Electrons at fillings 1/5, 4/11 and 4/7 of the n = 1 Landau level, with softened Coulomb repulsion

Spin-polarized electrons on the infinite plane are confined to the n = 1 Landau level, with ν particles per flux quantum. Lengths are in magnetic lengths ℓ, and energies in e²/ℓ. The Coulomb law is softened over a length 1. The pair potential is v(r) = 1/√(r² + 1), with transform v̂(k) = 2π exp(−k)/k. The level's form factor is F = 1 − (1/2)x, with x = k². We bound ε, the least interaction energy per particle less the uniform mean field, in this projected model.

Bounds are rounded outwards: lower ones and their terms down, and upper ones (the trial states' energies) up. Gaps and percentages come from the printed numbers.

The guiding centres Rⱼ have a structure factor s = ⟨|Σⱼ exp(ik·Rⱼ)|²⟩/N ≥ 0, averaged over angles and without the mean density's peak. Write x = k² and [f] = ∫s f exp(−x/2) dx. A particle has on average aₘ = 2ν − 2(−1)ᵐ + [Lₘ] ≥ 0 partners of relative angular momentum m, with Laguerre's Lₘ(x). The statistics make aₘ = 0 for even m. Pairs of holes can't be negative in number either, so aₘ ≥ 8 − 4/ν for odd m. With U = (1 − (1/2)x)² v̂/(4π), ε = ε₀ + [U]/2, where ε₀ = −½∫U exp(−x/2) dx = −0.24176, rounded down. Since s ≥ 0, any W ≤ U has [W] ≤ [U]. A certificate is a W whose moment the constraints bound from below. Interval arithmetic proves each inequality for all x > 0.

Those are the pair constraints. For three-fermion operators O, ⟨O†O + OO†⟩ ≥ 0 gives matrix conditions on the same unknowns. T2 is for a pair with odd m and a hole with angular momentum j about it, up to some m + j. Its diagonal is aₘ/4 + [ψ] ≥ 1, where ψ = 2(i!/(i + l)!) xˡ Lᵢ⁽ˡ⁾(x)² exp(−x/2), i = min(m, j) and l = |m − j|. T1 is for three particles, up to some total angular momentum, and starts with 3a₁ + a₃ ≥ 16 − 16/(3ν).

ν = 1/5.
W = 0.0613L₀ + 0.034L₁ + 0.0285L₂ + 0.0152L₃ + 0.0059L₄ + 0.0018L₅ = 0.1467 − 0.1692x + 0.1275x²/2 − 0.0568x³/6 + 0.0149x⁴/24 − 0.0018x⁵/120 ≤ U

x | 0.5 | 1 | 1.5 | 2 | 4 | 5.7 | 10 | 13.8
U | 0.1961 | 0.0460 | 0.0075 | 0 | 0.0338 | 0.0658 | 0.1071 | 0.1141
W | 0.0769 | 0.0324 | 0.0074 | −0.0030 | 0.0276 | 0.0654 | 0.0714 | 0.0819

So [W] = 0.0894 − 0.2934ν + 0.034a₁ + 0.0152a₃ + 0.0018a₅, and ε ≥ −0.24176 + 0.01536 = −0.22640.

ν = 4/11. Use T2 for m = 1 and j = 2, with ψ = x(2 − x)² exp(−x/2). The optimum with pair constraints alone violates it, with a₁/4 + [ψ] = 0.785.
W = 0.006L₀ + 0.0029L₁ + 0.0031L₂ + 0.0005L₃ + 0.0116ψ = 0.0125 − 0.0106x + 0.0046x²/2 − 0.0005x³/6 + 0.0116ψ ≤ U

x | 0.5 | 1 | 1.9 | 4 | 7.3 | 10 | 15.5
U | 0.1961 | 0.0460 | 0.0002 | 0.0338 | 0.0872 | 0.1071 | 0.1129
W | 0.0179 | 0.0112 | 0.0002 | 0.0267 | 0.0871 | 0.1032 | 0.1046

So [W] = 0.023 − 0.025ν + 0.0005a₃ + 0.0116(a₁/4 + [ψ] − 1), and ε ≥ −0.24176 + 0.00695 = −0.23481.

ν = 4/7. Use T2 for m = 1 and j = 2, with ψ = x(2 − x)² exp(−x/2). The optimum with pair constraints alone violates it, with a₁/4 + [ψ] = 0.782.
W = 0.00798L₀ + 0.004645L₁ + 0.0035L₂ + 0.00052L₃ + 0.01234ψ = 0.016645 − 0.013205x + 0.00506x²/2 − 0.00052x³/6 + 0.01234ψ ≤ U

x | 0.5 | 1 | 1.8 | 4 | 7.3 | 10 | 15.5
U | 0.1961 | 0.0460 | 0.0010 | 0.0338 | 0.0872 | 0.1071 | 0.1129
W | 0.0215 | 0.0134 | 0.0009 | 0.0255 | 0.0871 | 0.1041 | 0.1121

So [W] ≥ 0.00941 + 0.01234(a₁/4 + [ψ] − 1) + 0.00052(3a₁ + a₃ − 20/3), and ε ≥ −0.24176 + 0.00470 = −0.23706.

Upper bounds come from Hartree–Fock states. Uniform occupation gives νε₀, and each density wave adds its direct energy less its exchange.

State | ν = 1/5 | ν = 4/11 | ν = 4/7
uniform occupation | −0.0483 | −0.0879 | −0.1381
stripes | −0.1844 (period 5.7) | −0.2059 (period 5.2) | −0.2185 (period 5.2)
triangular Wigner crystal | −0.2103 | −0.2140 | −0.2212 (of holes)
triangular crystal of 2-particle bubbles | −0.1781 | −0.2138 | −0.2233 (of holes)
triangular crystal of 3-particle bubbles | – | −0.1995 | −0.2180 (of holes)

Optimized lower bounds follow, first from the pair constraints up to a given m, and last with one group of them left out.

Constraints | ν = 1/5 | ν = 4/11 | ν = 4/7 | Time
s ≥ 0 alone | −0.2418 | −0.2418 | −0.2418 | –
m ≤ 1 | −0.2418 | −0.2418 | −0.2418 | 0.04 s
m ≤ 3 | −0.2317 | −0.2361 | −0.2384 | 0.06 s
m ≤ 5 | −0.2262 | −0.2358 | −0.2383 | 0.06 s
m ≤ 7 | −0.2251 | −0.2355 | −0.2381 | 0.06 s
m ≤ 11 | −0.2251 | −0.2354 | −0.2381 | 0.08 s
m ≤ 15 | −0.2249 | −0.2354 | −0.2381 | 0.1 s
m ≤ 19 | −0.2247 | −0.2354 | −0.2381 | 0.1 s
pairs and T1 to 15 | −0.2247 | −0.2353 | −0.2369 | 0.2 s
pairs and T2 to 4 | −0.2247 | −0.2348 | −0.2371 | 0.1 s
pairs and T2 to 10 | −0.2244 | −0.2322 | −0.2353 | 0.5 s
pairs and T1 to 15 and T2 to 16 | −0.2233 | −0.2298 | −0.2338 | 1.1 s
m ≤ 19 without the statistics' zeros | −0.2249 | −0.2356 | −0.2382 | –
m ≤ 19 without aₘ ≥ 0 | −0.2361 | −0.2373 | −0.2381 | –
m ≤ 19 without hole pairs | – | – | −0.2387 | –

With gaps relative to the best trial state's gain over uniform occupation:
At ν = 1/5, −0.2233 ≤ ε ≤ −0.2103 (8.0%); T1 and T2 close 9.7% of the gap that pairs leave.
At ν = 4/11, −0.2298 ≤ ε ≤ −0.2140 (13%); T1 and T2 close 26% of the gap that pairs leave.
At ν = 4/7, −0.2338 ≤ ε ≤ −0.2233 (12%); T1 and T2 close 29% of the gap that pairs leave.

The first amplitudes at the relaxations' optima are uncertified, and 0 means under 0.0005.

m | 1 | 3 | 5 | 7
pseudopotential Vₘ | 0.357 | 0.278 | 0.222 | 0.188
ν = 1/5: aₘ with pair constraints | 0 | 0 | 0 | 0.83
with T1 and T2 | 0 | 0 | 0.35 | 1.10
in the best trial state | 0.01 | 0.17 | 0.71 | 1.38
ν = 4/11: aₘ with pair constraints | 0.43 | 0 | 4.35 | 2.66
with T1 and T2 | 0.54 | 0.80 | 2.45 | 1.08
in the best trial state | 0.41 | 1.70 | 2.13 | 1.38
ν = 4/7: aₘ with pair constraints | 1.68 | 1.00 | 4.60 | 2.91
with T1 and T2 | 1.67 | 1.85 | 2.97 | 2.00
in the best trial state | 1.91 | 1.82 | 2.41 | 2.66